Three quarks of masses 2, 5 and 15 with linear forces alone

In the 3D continuum (ħ = 1), with no exchange symmetry imposed, H = p₁²/4 + p₂²/10 + p₃²/30 + Σ rᵢⱼ. Bound the lowest energy E at zero total momentum.

Final and intermediate bounds are rounded outwards (lower ones down, upper ones up), with their coefficients rounded in the safe direction. Gaps come from the printed numbers.

1. Sharing the kinetic energy. Each of these momenta is conjugate to its pair's separation, and is squared using p₁ + p₂ + p₃ = 0:
k₁₂ = 2p₁/3 − p₂/3, k₁₂² = 2p₁²/3 + p₂²/3 − 2p₃²/9
k₁₃ = 3p₁/4 − p₃/4, k₁₃² = 3p₁²/4 − 3p₂²/16 + p₃²/4
k₂₃ = 2p₂/3 − p₃/3, k₂₃² = −2p₁²/9 + 2p₂²/3 + p₃²/3
The kinetic energy is at least 0.204k₁₂² + 0.181k₁₃² + 0.0989k₂₃², term by term:
p₁²: (2/3)·0.204 + (3/4)·0.181 − (2/9)·0.0989 ≤ 1/4
p₂²: (1/3)·0.204 − (3/16)·0.181 + (2/3)·0.0989 ≤ 0.1
p₃²: −(2/9)·0.204 + (1/4)·0.181 + (1/3)·0.0989 ≤ 1/30

2. The pairs. H is at least the sum of three pair Hamiltonians, each its ak² plus its potential. If φu > 0 and Q = r(h − ε)(φu)/φ ≥ 0, then h ≥ ε, by Barta's inequality. The polynomial u is the series solution of Q = 0, cut off and rounded down.
As 0.204 ≥ 1/4.91, pair 12 is at least h/4.91, with h = −∇² + 4.91r.
ε = 6.57, φ = exp(−3.3r): Q = −ru″ − (2 − 6.6r)u′ + (6.6 − 17.46r + 4.91r²)u.
Then u = 1 + 3.3r + 4.35r² + 2.78r³ gives Q ≥ 0.062r² + 13.64r³ − 27.19r⁴ + 13.64r⁵ ≥ 0, as 27.19² ≤ 4·13.64·13.64.
As 0.181 ≥ 1/5.53, pair 13 is at least h/5.53, with h = −∇² + 5.53r.
ε = 7.11, φ = exp(−3.4r): Q = −ru″ − (2 − 6.8r)u′ + (6.8 − 18.67r + 5.53r²)u.
Then u = 1 + 3.4r + 4.59r² + 2.97r³ gives Q ≥ 0.03r + 0.048r² + 13.89r³ − 30.07r⁴ + 16.42r⁵ ≥ 0, as 30.07² ≤ 4·13.89·16.42.
As 0.0989 ≥ 1/10.2, pair 23 is at least h/10.2, with h = −∇² + 10.2r.
ε = 10.69, φ = exp(−4.1r): Q = −ru″ − (2 − 8.2r)u′ + (8.2 − 27.5r + 10.2r²)u.
Then u = 1 + 4.1r + 6.62r² + 5.02r³ gives Q ≥ 0.02r + 0.062r² + 24.42r³ − 70.53r⁴ + 51.20r⁵ ≥ 0, as 70.53² ≤ 4·24.42·51.20.
So E ≥ 6.57/4.91 + 7.11/5.53 + 10.69/10.2 ≥ 3.671.

3. A Gaussian. Take ψ = exp(−(2r₁₂² + 3r₁₃² + 5r₂₃²)/2), and read its coefficients as conductances, with Laplacian
L = [5, −2, −3; −2, 7, −5; −3, −5, 8].
With node 3 grounded, its inverse is [7, 2; 2, 5]/31.
The resistances Rᵢⱼ are 8 (12), 7 (13) and 5 (23), over 31. Each component of rᵢⱼ has the variance Rᵢⱼ/2, so ⟨r⟩ = 2√(R/π) and ⟨1/r⟩ = 2/√(πR), while ⟨pᵢ²⟩ = 3Lᵢᵢ/2. The kinetic energy is (3/4)(5/2 + 7/5 + 8/15) = 3.325, and Σ⟨r⟩ = 2(√8 + √7 + √5)/√(31π) ≤ 1.5626.

4. The upper bound. Stretching that state by t gives ⟨H⟩ ≤ 3.325/t² + 1.5626t. At t = 1.6, E ≤ 3.799.

Result: 3.671 ≤ E ≤ 3.799. The gap is 9.8% of the trial state's kinetic energy, 3.325/1.6² ≈ 1.30. Exact pair levels, which guided each ε, would give 3.776, and a basis of Gaussians gives 3.788 (both uncertified).

Second case. With no exchange symmetry imposed, H = p₁²/4 + p₂²/10 + p₃²/30 + Σ (rᵢⱼ − 0.4/rᵢⱼ).

1. Sharing the kinetic energy.
k₁₂ = 0.7p₁ − 0.3p₂, k₁₂² = 0.7p₁² + 0.3p₂² − 0.21p₃²
k₁₃ = 0.8p₁ − p₃/5, k₁₃² = 0.8p₁² − 0.16p₂² + p₃²/5
k₂₃ = 2p₂/3 − p₃/3, k₂₃² = −2p₁²/9 + 2p₂²/3 + p₃²/3
The kinetic energy is at least 0.186k₁₂² + 0.18k₁₃² + 0.109k₂₃², term by term:
p₁²: 0.7·0.186 + 0.8·0.18 − (2/9)·0.109 ≤ 1/4
p₂²: 0.3·0.186 − 0.16·0.18 + (2/3)·0.109 ≤ 0.1
p₃²: −0.21·0.186 + 0.2·0.18 + (1/3)·0.109 ≤ 1/30

2. The pairs.
As 0.186 ≥ 1/5.38, pair 12 is at least h/5.38, with h = −∇² − 2.152/r + 5.38r.
ε = 3.41, φ = exp(−3.8r): Q = −ru″ − (2 − 7.6r)u′ + (5.448 − 17.85r + 5.38r²)u.
Then u = 1 + 2.72r + 2.94r² + 1.46r³ gives Q ≥ 0.008 + 0.00056r + 0.01312r² + 3.396r³ − 10.25r⁴ + 7.854r⁵ ≥ 0, as 10.25² ≤ 4·3.396·7.854.
As 0.18 ≥ 1/5.56, pair 13 is at least h/5.56, with h = −∇² − 2.224/r + 5.56r.
ε = 3.39, φ = exp(−4r): Q = −ru″ − (2 − 8r)u′ + (5.776 − 19.39r + 5.56r²)u.
Then u = 1 + 2.88r + 3.38r² + 1.94r³ gives Q ≥ 0.016 + 0.00488r + 0.03968r² + 8.240r³ − 18.83r⁴ + 10.78r⁵ ≥ 0, as 18.83² ≤ 4·8.240·10.78.
As 0.109 ≥ 1/9.18, pair 23 is at least h/9.18, with h = −∇² − 3.672/r + 9.18r.
ε = 2.00, φ = exp(−4.2r): Q = −ru″ − (2 − 8.4r)u′ + (4.728 − 19.64r + 9.18r²)u.
Then u = 1 + 2.36r + 1.89r² gives Q ≥ 0.008 + 0.00208r + 3.517r² − 15.46r³ + 17.35r⁴ ≥ 0, as 15.46² ≤ 4·3.517·17.35.
So E ≥ 3.41/5.38 + 3.39/5.56 + 2.00/9.18 ≥ 1.461.

3. A Gaussian. Take ψ = exp(−(r₁₂² + 2r₁₃² + 4r₂₃²)/2), and read its coefficients as conductances, with Laplacian
L = [3, −1, −2; −1, 5, −4; −2, −4, 6].
With node 3 grounded, its inverse is [5, 1; 1, 3]/14.
The resistances Rᵢⱼ are 6 (12), 5 (13) and 3 (23), over 14. The kinetic energy is (3/4)(3/2 + 5/5 + 6/15) = 2.175, Σ⟨1/r⟩ = 2√(14/π)·(1/√6 + 1/√5 + 1/√3) ≥ 6.0493, and Σ⟨r⟩ = 2(√6 + √5 + √3)/√(14π) ≤ 1.9354.

4. The upper bound. Stretching that state by t gives ⟨H⟩ ≤ 2.175/t² + 1.9354t − 2.4197/t. At t = 1, E ≤ 1.691.

Result: 1.461 ≤ E ≤ 1.691. The gap is 10.6% of the trial state's kinetic energy, 2.175/1² ≈ 2.18. Exact pair levels would give 1.536, and a basis of Gaussians gives 1.583 (both uncertified).